An exciton moving across a magnetic field

An electron and a hole with mass ratio m_h/m_e = 7 have pseudomomentum K = 0.5 across a field B = 1, which puts their guiding centres K/B = 0.5 apart. In units with reduced mass and Coulomb coupling 1, their relative motion has H = ½(p + A)² + (7/128)(x − 0.5)² + (7/128)y² − 1/r, with A = (−0.375y, 0.375x, 0). Enclose E, the second level with even parity under z → −z, in the 3D continuum.

Bounds, including intermediate ones, are rounded outwards (lower ones down, upper ones up). Gaps and percentages come from the printed numbers.

Expanded, H = H₀ − 1/r with H₀ = ½p² + 0.125ρ² − (7/128)x + 0.375L_z + 7/512, where ρ² = x² + y². Its normal modes have Ω⁴ − 0.78125Ω² + 0.01196 = 0, or Ω = 0.125 and 0.875, and motion along z is free. So its spectrum in the sector starts at E₀ = 0.5.

Giving 0.18p² to the attraction puts its level n = 2 at −0.125/0.36. Then H₀ − 0.18p² has Ω⁴ − 0.60125Ω² + 3.754e-4 = 0, or Ω = 0.025 and 0.775; and a classical minimum of −0.03572, so it's at least 0.3642. Together, E ≥ 0.0169.

To prove E ≥ ε, show that H − ε has at most one negative eigenvalue. For a share t of the kinetic energy, write H − ε = [t(p² + λ²)/2 − 1/r] + W. The bracket is diagonal in the Sturmians, which are Coulomb functions with the common exponent λ and ⟨1/r⟩ = 1. Its entries are tλn − 1, with n = radial nodes + ℓ + 1, so only the first few are negative. If W ≥ 0, then W ≥ WP(PWP)⁻¹PW for any projector P (Aronszajn), and with P on a few Sturmians that leaves a finite matrix.

Now P takes all Sturmians with n ≤ N. The upper bound is Rayleigh–Ritz's in the same shells, with its own λ, and both are checked in interval arithmetic.
N | functions | λ | t | lower | upper | gap/binding | seconds, given λ
2 | 4 | 1.4 | 0.3 | 0.107 | 0.28 | 0.52 | 0.02
3 | 10 | 1.2 | 0.35 | 0.120 | 0.247 | 0.38 | 0.02
5 | 35 | 1.2 | 0.32 | 0.154 | 0.1788 | 0.075 | 0.02
7 | 84 | 2 | 0.145 | 0.1670 | 0.1713 | 0.013 | 0.08
10 | 220 | 2 | 0.14 | 0.16985 | 0.170178 | 9.9e-4 | 0.2
14 | 560 | 2 | 0.14 | 0.170092 | 0.170105 | 3.9e-5 | 1
The binding energy obeys 0.329895 ≤ E₀ − E ≤ 0.329908, and relative gaps use its lower end. The earlier lower bound falls short of the best upper one by 46% (shared kinetic energy).

Keeping only the lowest angular momenta, at N = 10 and the same λ, with t searched afresh:
max ℓ | its weight in ψ at N = 14 (uncertified) | lower | upper
0 | 0.0088 | none found | 0.785
1 | 0.8909 | 0.105 | 0.213
2 | 0.0411 | 0.129 | 0.203
3 | 0.0499 | 0.1601 | 0.1766
4 | 0.0036 | 0.1632 | 0.1748

The best Ritz function's moments (uncertified) are ⟨1/r⟩ ≈ 0.550, ⟨x²⟩ ≈ 1.81, ⟨y²⟩ ≈ 1.61, ⟨z²⟩ ≈ 1.99, ⟨x⟩ ≈ 0.436 and ⟨L_z⟩ ≈ −1.04.

Other levels, bounded the same way:
sector | level | lower | upper | level − E ≥ | ≤
odd in z | 1 | 0.24447 | 0.24492 | 0.07436 | 0.07483
even in z | 1 | −0.31970 | −0.31966 | −0.48981 | −0.48975

Varying K/B, which leaves E₀ the same:
K/B | binding at least | at most
0.05 | 0.33157 | 0.33161
0.3 | 0.33099 | 0.33103
0.5 | 0.32989 | 0.32991
0.65 | 0.32864 | 0.32872